Zero-point energy of ¹³³Cs²⁸Si from local energies

The ⁴Σ⁻ state of ¹³³Cs²⁸Si, not rotating and with electron spin ignored, is modelled in cm⁻¹ on the whole line by

H = −0.5908 d²/dx² + V, V = 11040y² + 100y³ + 900y⁴, y = 1 − e⁻ˣ < 1.

Here x = 0.9(r − 3.328) for a bond length r in Å, and the reduced mass 23.112 u gives the kinetic coefficient K = 0.5908. V was fitted to CCSD(T)/def2-TZVPP energies from 2.98 to 3.85 Å (rms error 0.9 cm⁻¹ about its unrounded minimum) and made to keep a single well outside that range; the rounded numbers define H.

Enclose the lowest eigenvalue E₀, and test the spectroscopic formulas for ¹³³Cs²⁸Si against it. All claims are about this model, not about experiment.

Bounds, including any figure marked "at least", are rounded outwards (lower ones down, upper ones up). Slacks and percentages come from the printed numbers.

Expanding, V = 11040(x² − 0.9909x³ + 0.6513x⁴ + …). Perturbation theory then gives levels Y₀₀ + ωₑ(v + ½) − ωₑxₑ(v + ½)², with ωₑ = 2√(0.5908·11040) = 161.523150, ωₑxₑ = 0.510619 and Dunham's constant Y₀₀ = 0.017382.

A Morse curve D(y − η)² has levels (2v + 1)√(KD)(1 − η) − K(v + ½)². With D = 11044 and η = −1.7×10⁻⁵, V minus that curve is about −3.192×10⁻⁶ − 0.3755y − 4y² + 100y³ + 900y⁴, which is at least −0.013 (lowest at y = −0.095). So

E₀ ≥ √(0.5908·11044)·1.000017 − 0.5908/4 − 0.013 ≥ 80.616.

For A = d/dx + W(y), H = K A†A + U with U = V − KW² + K(1 − y)dW/dy, so E₀ ≥ min U. A linear W repeats the Morse comparison. A term wy² in W would cancel the 100y³ at w ≈ 0.619, and keeps U bounded below for |w| < √(900/0.5908) = 39.0. Take

W = −0.4955 + 136.74y + 0.6y²,
U ≈ 80.6409 − 0.01811y − 7.034y² + 3.057y³ + 899.8y⁴.

U has minima 80.6276 at y = −0.063 and 80.6268 at y = 0.062, so E₀ ≥ 80.626. That removes 28% of the Morse bound's slack. It is still 0.025 under the best upper bound below, 80.6511806. In an uncertified grid solution the discarded K⟨A†A⟩ accounts for 1.9×10⁻⁵ cm⁻¹, and the rest is the mean of U above the bound.

From above, take φ = exp(−136.3x − 136.8e⁻ˣ). Integrating by parts, 273.6⟨yⁿ⁺¹⟩ = (1 − n)⟨yⁿ⟩ + n⟨yⁿ⁻¹⟩, so ⟨y⟩ = 0.003655, ⟨y²⟩ = 0.00365497076, ⟨y³⟩ = 1.3359×10⁻⁵ and ⟨y⁴⟩ = 3.99788×10⁻⁵. The kinetic energy is 0.5908·136.3/2, and

E₀ ≤ ⟨H⟩ ≈ 40.2630200 + 40.3508772 + 0.0013359 + 0.0359809, at most 80.651214.

The local energy Hφ/φ ≈ 80.674 − 16.37y² + 100y³ + 900y⁴ has variance σ² = 0.0088838. Also V ≥ 11060y² − 0.4, which puts E₁ above 240.7. Temple's inequality, E₀ ≥ ⟨H⟩ − σ²/(E₁ − ⟨H⟩), then lowers ⟨H⟩ by 0.0088838/(240.7 − 80.651214) ≈ 0.0000555, to E₀ ≥ 80.651158.

Now multiply φ by a polynomial F(y). Any positive ψ gives Barta's bound E₀ ≥ min Hψ/ψ, which is the factorization with W = −ψ′/ψ; a linear program chooses F for it. Temple's bound uses the F of lowest energy (Ritz's). Each slack is the distance below 80.6511806, relative to the anharmonic shift |E₀ − ωₑ/2| = 0.110.

degree ≤ | Barta | slack | Temple | slack | Ritz (upper) | time
0 | 80.42 | 210% | 80.651158 | 0.021% | 80.651214 | 100 ms
2 | 80.619 | 29% | 80.651157 | 0.021% | 80.6511905 | 400 ms
4 | 80.624 | 25% | 80.6511802 | 0.00036% | 80.6511807 | 400 ms
6 | 80.65038 | 0.73% | 80.6511805 | 9.1×10⁻⁵% | 80.6511806 | 700 ms
8 | 80.651163 | 0.016% | 80.6511805 | 9.1×10⁻⁵% | 80.6511806 | 2.3 s

Barta's certificate for degree ≤ 6 is F = 1 − 0.004213y + 0.01974y² − 0.1806y³ − 1.536y⁴ − 1.04y⁵ + 1.75y⁶. Its local energy dips to 80.650397 at y = −0.118, 80.650388 at y = −0.009 and 80.650404 at y = 0.092, while φ has an rms width of 0.060 in y. Sturm's theorem shows that neither F nor (H − 80.65038)(Fφ)/φ has a root with y ≤ 1.

Barta's bound passes Temple's for φ alone at degree 8. For ¹³³Cs²⁸Si the best enclosure is 80.6511805 ≤ E₀ ≤ 80.6511806 cm⁻¹. Hence ωₑ/2 = 80.762 is too high by at least 0.11, ωₑ/2 − ωₑxₑ/4 = 80.6339 is too low by at least 0.017 and ωₑ/2 − ωₑxₑ/4 + Y₀₀ = 80.651302 is too high by at least 0.00012.

Gaps and ratios use the printed bounds unless stated. Intermediate decimals and uncertified values are each rounded from full precision. The final lower bound is the table's at degree 6, and the worked certificates are lower rungs.